Heisenberg ring of four spins with a mode that stretches one bond and shortens another

With Pauli matrices X, Y, Z, and no cut-off on the quanta, whose energy is the unit,
H = h + a†a + gV(a + a†), g = 0.6,
h = 0.5(Z₁ + Z₂ + Z₃ + Z₄) + 0.25(X₁X₂ + Y₁Y₂ + Z₁Z₂ + X₁X₄ + Y₁Y₄ + Z₁Z₄ + X₂X₃ + Y₂Y₃ + Z₂Z₃ + X₃X₄ + Y₃Y₄ + Z₃Z₄),
V = X₁X₂ + Y₁Y₂ + Z₁Z₂ − X₂X₃ − Y₂Y₃ − Z₂Z₃.
Enclose the lowest energy E.

Bounds, which may include a small safety margin, are rounded outwards (lower ones down, upper ones up). Gaps come from the printed numbers.

h has the lowest level −2.000. With |A|² = A†A, dropping |a + gV|² leaves h − 0.36V² ≥ −6.320, where
V² = 6 − 2(X₁X₂ + Y₁Y₂ + Z₁Z₂ + X₁X₃ + Y₁Y₃ + Z₁Z₃ + X₂X₃ + Y₂Y₃ + Z₂Z₃).
The bound ignores the commutators
C = [h, V] = i(X₁Y₂Z₃ − X₁Z₂Y₃ − Y₁X₂Z₃ + Y₁Z₂X₃ + Z₁X₂Y₃ − Z₁Y₂X₃) − 0.5i(X₁Y₂Z₄ − X₁Z₂Y₄ − Y₁X₂Z₄ + Y₁Z₂X₄ + Z₁X₂Y₄ − Z₁Y₂X₄ + X₂Y₃Z₄ − X₂Z₃Y₄ − Y₂X₃Z₄ + Y₂Z₃X₄ + Z₂X₃Y₄ − Z₂Y₃X₄),
D = [V, C] = −4(X₁X₂ + Y₁Y₂ + Z₁Z₂ + X₂X₃ + Y₂Y₃ + Z₂Z₃ − X₂X₄ − Y₂Y₄ − Z₂Z₄) + 8(X₁X₃ + Y₁Y₃ + Z₁Z₃) − 2(X₁X₄ + Y₁Y₄ + Z₁Z₄ + X₃X₄ + Y₃Y₄ + Z₃Z₄) + X₁X₂Y₃Y₄ + X₁X₂Z₃Z₄ + X₁Y₂Y₃X₄ + X₁Z₂Z₃X₄ + Y₁X₂X₃Y₄ + Y₁Y₂X₃X₄ + Y₁Y₂Z₃Z₄ + Y₁Z₂Z₃Y₄ + Z₁X₂X₃Z₄ + Z₁Y₂Y₃Z₄ + Z₁Z₂X₃X₄ + Z₁Z₂Y₃Y₄ − 2(X₁Y₂X₃Y₄ + X₁Z₂X₃Z₄ + Y₁X₂Y₃X₄ + Y₁Z₂Y₃Z₄ + Z₁X₂Z₃X₄ + Z₁Y₂Z₃Y₄),
C†C = 9 − 2.5(X₁X₂ + Y₁Y₂ + Z₁Z₂ + X₁X₄ + Y₁Y₄ + Z₁Z₄ + X₂X₃ + Y₂Y₃ + Z₂Z₃ + X₃X₄ + Y₃Y₄ + Z₃Z₄) − 3(X₁X₃ + Y₁Y₃ + Z₁Z₃) − X₂X₄ − Y₂Y₄ − Z₂Z₄ + 5(X₁X₂X₃X₄ + Y₁Y₂Y₃Y₄ + Z₁Z₂Z₃Z₄) + 1.5(X₁X₂Y₃Y₄ + X₁X₂Z₃Z₄ + X₁Y₂Y₃X₄ + X₁Z₂Z₃X₄ + Y₁X₂X₃Y₄ + Y₁Y₂X₃X₄ + Y₁Y₂Z₃Z₄ + Y₁Z₂Z₃Y₄ + Z₁X₂X₃Z₄ + Z₁Y₂Y₃Z₄ + Z₁Z₂X₃X₄ + Z₁Z₂Y₃Y₄) + 2(X₁Y₂X₃Y₄ + X₁Z₂X₃Z₄ + Y₁X₂Y₃X₄ + Y₁Z₂Y₃Z₄ + Z₁X₂Z₃X₄ + Z₁Y₂Z₃Y₄).

Eigenstates have ⟨[H, Va]⟩ = ⟨(C − V)a − gV²⟩ = 0. Adding cg times this and its adjoint turns the square into |a + g(1 − c)V − gcC|², and leaves h − g²[(1 + c²)V² − c(1 − c)D + c²C†C]. Its lowest level, a lower bound on E for any c, is at least −5.990 at c = 0.02, −5.863 at 0.03, −5.761 at 0.05, −6.092 at 0.1 and −7.010 at 0.15 (near the best of eleven values tried, 10 ms in all). For c = 0.05 the operator is
h − 0.3609V² + 0.0171D − 0.0009C†C = −2.1735 + 0.5(Z₁ + Z₂ + Z₃ + Z₄) + 0.90565(X₁X₂ + Y₁Y₂ + Z₁Z₂ + X₂X₃ + Y₂Y₃ + Z₂Z₃) + 0.8613(X₁X₃ + Y₁Y₃ + Z₁Z₃) + 0.21805(X₁X₄ + Y₁Y₄ + Z₁Z₄ + X₃X₄ + Y₃Y₄ + Z₃Z₄) + 0.0693(X₂X₄ + Y₂Y₄ + Z₂Z₄) − 0.0045(X₁X₂X₃X₄ + Y₁Y₂Y₃Y₄ + Z₁Z₂Z₃Z₄) + 0.01575(X₁X₂Y₃Y₄ + X₁X₂Z₃Z₄ + X₁Y₂Y₃X₄ + X₁Z₂Z₃X₄ + Y₁X₂X₃Y₄ + Y₁Y₂X₃X₄ + Y₁Y₂Z₃Z₄ + Y₁Z₂Z₃Y₄ + Z₁X₂X₃Z₄ + Z₁Y₂Y₃Z₄ + Z₁Z₂X₃X₄ + Z₁Z₂Y₃Y₄) − 0.036(X₁Y₂X₃Y₄ + X₁Z₂X₃Z₄ + Y₁X₂Y₃X₄ + Y₁Z₂Y₃Z₄ + Z₁X₂Z₃X₄ + Z₁Y₂Z₃Y₄).

The adiabatic bound works with the coordinate q = (a + a†)/2 instead. The zero-point energy of an oscillator of frequency κ gives a†a ≥ (1 − κ²)q² − (1 − κ)/2, and what is left can be minimized at each q. The lowest level of h + 1.2qV is concave in q, so it lies above its chords, and its slope is at most 4.2 in size. At q = 0, ±0.4, …, ±2.8 it is at least −2.001, −3.106, −4.712, −6.357, −8.011, −9.668, −11.328, −12.988. With κ = 0.05 the worst piece is −1.368 − 4.15q + 0.9975q² − 0.475, at q ≈ 2.080, so E ≥ −6.160. A finer and wider grid gives −6.159 at κ = 0.05, and a coherent state at q = 2.1 gives E ≤ −5.672.

Ritz gives −3.156 with 1 quantum, −3.972 with 2, −4.945 with 4, −5.589 with 8 and −5.674484 with 16. From below, E ≥ x if every 16×16 pivot Fₙ = h + n − x − (n + 1)g²VFₙ₊₁⁻¹V is positive, where a completed square shows Fₙ ≥ n/2 for large n. With that and Ritz at 43 quanta, E is in [−5.6745125, −5.6745124] (70 ms). Relative to the shift from h's level (≈ 3.67) the gaps are 18% (square), 2.4% (commutator) and 13% (adiabatic).

uncertified means | h | V² | D | C†C
lowest level at c = 0 | −2.00 | 12.00 | 48.00 | 48.00
at c = 0.05 | −1.74 | 11.91 | 16.84 | 5.95
Ritz state, with ⟨a†a⟩ ≈ 4.3 | −1.38 | 11.98 | 1.03 | 6.83

As g varies, with the lower bounds on the left:
g | square | commutator (c) | adiabatic (κ) | E | coherent state
0.15 | −2.270 | −2.152 (0.2) | −2.198 (0.65) | [−2.102, −2.101] | −1.999
0.3 | −3.080 | −2.692 (0.25) | −2.940 (0.25) | [−2.585, −2.584] | −2.498
0.45 | −4.430 | −3.896 (0.1) | −4.274 (0.1) | [−3.808, −3.807] | −3.798
0.6 | −6.320 | −5.761 (0.05) | −6.159 (0.05) | [−5.675, −5.674] | −5.672
0.9 | −11.720 | −11.112 (0.03) | −11.562 (0.05) | [−11.063, −11.062] | −11.061
1.2 | −19.280 | −18.730 (0.01) | −19.119 (0) | [−18.619, −18.618] | −18.609